Testing the textbook uncertainty estimate for a quartic-plus-sextic potential on the half-line

(a) A particle on the half-line x > 0, with ψ(0) = 0, has H = −d²/dx² + V with V = 2x⁶ − x⁴/4 (ħ²/2m = 1). E₀ is its lowest energy. The kinetic energy here is at least ⟨1/x⟩². Let C be the minimum over s > 0 of F = 1/s² + V(s). Prove or refute the claim E₀ ≥ C.
(b) As in (a), with V = 2x⁶ − x⁴.
(c) As in (a), with V = 2x⁶ − 2x⁴.

Bounds, including those on C, are rounded outwards (lower ones down, upper ones up). Gaps and percentages come from the rounded numbers as printed.

(a) Writing ψ = xf(x) makes f a radial function in 3 dimensions, with ∇²f = f″ + 2f′/x and weight x².

Jensen's inequality would settle it if V were convex in 1/x, but −x⁴/4 is concave in it. Here F = 2s⁶ − s⁴/4 + 1/s², and
  s²(F − 53/27) = 2s⁸ − s⁶/4 − 53s²/27 + 1 = (s² − 2/3)²(2s⁴ + 29s²/12 + 20/9) + (1/9)(s² − 1/3)² ≥ 0
while F(4/5) = 8192/15625 − 64/625 + 25/16 < 1.985. So C is at most that, and at least 53/27 > 1.962.

For real W(x), integrating ‖f′ + Wf‖² by parts gives H = A†A + U, with A = d/dx + W and U = V + div W − W², where div W = W′ + 2W/x (it is enough to treat f that vanish near x = 0). As A†A ≥ 0, E₀ ≥ inf U, and a number lies under U if the difference can be written with no negative term. With W = ax, U = 2x⁶ − x⁴/4 − a²x² + 3a, and inf U is largest near a = 1.87. For W = 2x,
  div W = 6 and W² = 4x²
  U = 2x⁶ − x⁴/4 − 4x² + 6
  U − 18/5 = 2x⁶ − x⁴/4 − 4x² + 12/5 = 2x²(x² − 1)² + (15/4)(x² − 4/5)² ≥ 0
so E₀ ≥ 18/5 = 3.6. That exceeds C, so the claim is true here.

Upper bound. The mean energy of any trial state is at least E₀. The state f = e^(−ax²/2) has ⟨xⁿ⁺²⟩/⟨xⁿ⟩ = (n + 3)/(2a), and kinetic energy 3a/2. So ⟨H⟩ = 3a/2 + 105/(4a³) − 15/(16a²), which has a minimum near a = 2.65, and a = 3 gives E₀ ≤ 9/2 + 35/36 − 5/48 = 773/144 < 5.369.

A more flexible state does better. Take f = (1 + 5x²/4)φ with φ = e^(−15x²/8), so that f′/φ = −75x³/16 − 5x/4. Averaging over the normalized φ², ⟨xⁿ⁺²⟩/⟨xⁿ⟩ = 2(n + 3)/15, so ⟨x²⟩ = 2/5, ⟨x⁴⟩ = 4/15, ⟨x⁶⟩ = 56/225, ⟨x⁸⟩ = 112/375 and ⟨x¹⁰⟩ = 2464/5625. Then
  norm = ⟨25x⁴/16 + 5x²/2 + 1⟩ = 5/12 + 1 + 1 = 29/12
  kinetic = ⟨5625x⁶/256 + 375x⁴/32 + 25x²/16⟩ = 175/32 + 25/8 + 5/8 = 295/32
  potential = ⟨25x¹⁰/8 + 295x⁸/64 + 11x⁶/8 − x⁴/4⟩ = 308/225 + 413/300 + 77/225 − 1/15 = 2719/900
and E₀ ≤ (295/32 + 2719/900)/(29/12) = 88127/17400 < 5.065.

So 3.600 ≤ E₀ ≤ 5.065, a gap of 29% of the zero-point energy (5.02). Numerically (uncertified) E₀ ≈ 5.0193. On the same scale the lower bound misses it by 28%, and the upper bounds 5.369 and 5.065 by 7.0% and 0.91%. C ≈ 1.9812 lies below the numerical E₀ by 61% of that scale.

(b) Jensen's inequality would settle it if V were convex in 1/x, but −x⁴ is concave in it. Here F = 2s⁶ − s⁴ + 1/s², and
  s²(F − 8/5) = 2s⁸ − s⁶ − 8s²/5 + 1 = 2(s⁴ − s²/4 − 1/3)² + (29/24)(s² − 4/5)² + 1/225 ≥ 0
while F(5/6) = 15625/23328 − 625/1296 + 36/25 < 1.63. So C is at most that, and at least 8/5 = 1.6.

With W = ax, U = 2x⁶ − x⁴ − a²x² + 3a, and inf U is largest near a = 1.70. For W = 2x,
  div W = 6 and W² = 4x²
  U = 2x⁶ − x⁴ − 4x² + 6
  U − 3 = 2x⁶ − x⁴ − 4x² + 3 = (x² − 1)²(2x² + 3) ≥ 0
so E₀ ≥ 3. That exceeds C, so the claim is true here.

Upper bound. The state f = e^(−ax²/2) has ⟨xⁿ⁺²⟩/⟨xⁿ⟩ = (n + 3)/(2a), and kinetic energy 3a/2. So ⟨H⟩ = 3a/2 + 105/(4a³) − 15/(4a²), which has a minimum near a = 2.51, and a = 5/2 gives E₀ ≤ 15/4 + 42/25 − 3/5 = 483/100 = 4.83.

A more flexible state does better. Take f = (1 + 3x²/2)φ with φ = e^(−15x²/8), so that f′/φ = −45x³/8 − 3x/4. Averaging over the normalized φ², ⟨xⁿ⁺²⟩/⟨xⁿ⟩ = 2(n + 3)/15, so ⟨x²⟩ = 2/5, ⟨x⁴⟩ = 4/15, ⟨x⁶⟩ = 56/225, ⟨x⁸⟩ = 112/375 and ⟨x¹⁰⟩ = 2464/5625. Then
  norm = ⟨9x⁴/4 + 3x² + 1⟩ = 3/5 + 6/5 + 1 = 14/5
  kinetic = ⟨2025x⁶/64 + 135x⁴/16 + 9x²/16⟩ = 63/8 + 9/4 + 9/40 = 207/20
  potential = ⟨9x¹⁰/2 + 15x⁸/4 − x⁶ − x⁴⟩ = 1232/625 + 28/25 − 56/225 − 4/15 = 14488/5625
and E₀ ≤ (207/20 + 14488/5625)/(14/5) < 4.62.

So 3.00 ≤ E₀ ≤ 4.62, a gap of 35% of the zero-point energy (4.60). Numerically (uncertified) E₀ ≈ 4.564. On the same scale the lower bound misses it by 34%, and the upper bounds 4.83 and 4.62 by 5.8% and 1.2%. C ≈ 1.614 lies below the numerical E₀ by 64% of that scale.

(c) Jensen's inequality would settle it if V were convex in 1/x, but −2x⁴ is concave in it. Here F = 2s⁶ − 2s⁴ + 1/s², and
  s²(F − 47/50) = 2s⁸ − 2s⁶ − 47s²/50 + 1 = (s² − 9/10)²(2s⁴ + 8s²/5 + 2519/2050) + (32/1025)(s² − 31/80)² ≥ 0
while F(9/10) = 531441/500000 − 6561/5000 + 100/81 < 0.99. So C is at most that, and at least 47/50 = 0.94.

With W = ax, U = 2x⁶ − 2x⁴ − a²x² + 3a, and inf U is largest near a = 1.47. For W = x,
  div W = 3 and W² = x²
  U = 2x⁶ − 2x⁴ − x² + 3
  U − 15/8 = 2x⁶ − 2x⁴ − x² + 9/8 = 2x²(x² − 1)² + 2(x² − 3/4)² ≥ 0
so E₀ ≥ 15/8 > 1.87. That exceeds C, so the claim is true here.

Upper bound. The state f = e^(−ax²/2) has ⟨xⁿ⁺²⟩/⟨xⁿ⟩ = (n + 3)/(2a), and kinetic energy 3a/2. So ⟨H⟩ = 3a/2 + 105/(4a³) − 15/(2a²), which has a minimum near a = 2.33, and a = 5/2 gives E₀ ≤ 15/4 + 42/25 − 6/5 = 423/100 = 4.23.

A more flexible state does better. Take f = (1 + 2x²)φ with φ = e^(−7x²/4), so that f′/φ = x/2 − 7x³. Averaging over the normalized φ², ⟨xⁿ⁺²⟩/⟨xⁿ⟩ = (n + 3)/7, so ⟨x²⟩ = 3/7, ⟨x⁴⟩ = 15/49, ⟨x⁶⟩ = 15/49 and ⟨x¹⁰⟩ = 1485/2401. Then
  norm = ⟨4x⁴ + 4x² + 1⟩ = 60/49 + 12/7 + 1 = 193/49
  kinetic = ⟨49x⁶ − 7x⁴ + x²/4⟩ = 15 − 15/7 + 3/28 = 363/28
  potential = ⟨8x¹⁰ − 6x⁶ − 2x⁴⟩ = 11880/2401 − 90/49 − 30/49 = 6000/2401
and E₀ ≤ (363/28 + 6000/2401)/(193/49) < 3.93.

So 1.87 ≤ E₀ ≤ 3.93, a gap of 50% of the zero-point energy (4.15). Numerically (uncertified) E₀ ≈ 3.851. On the same scale the lower bound misses it by 48%, and the upper bounds 4.23 and 3.93 by 9.1% and 1.9%. C ≈ 0.949 lies below the numerical E₀ by 70% of that scale.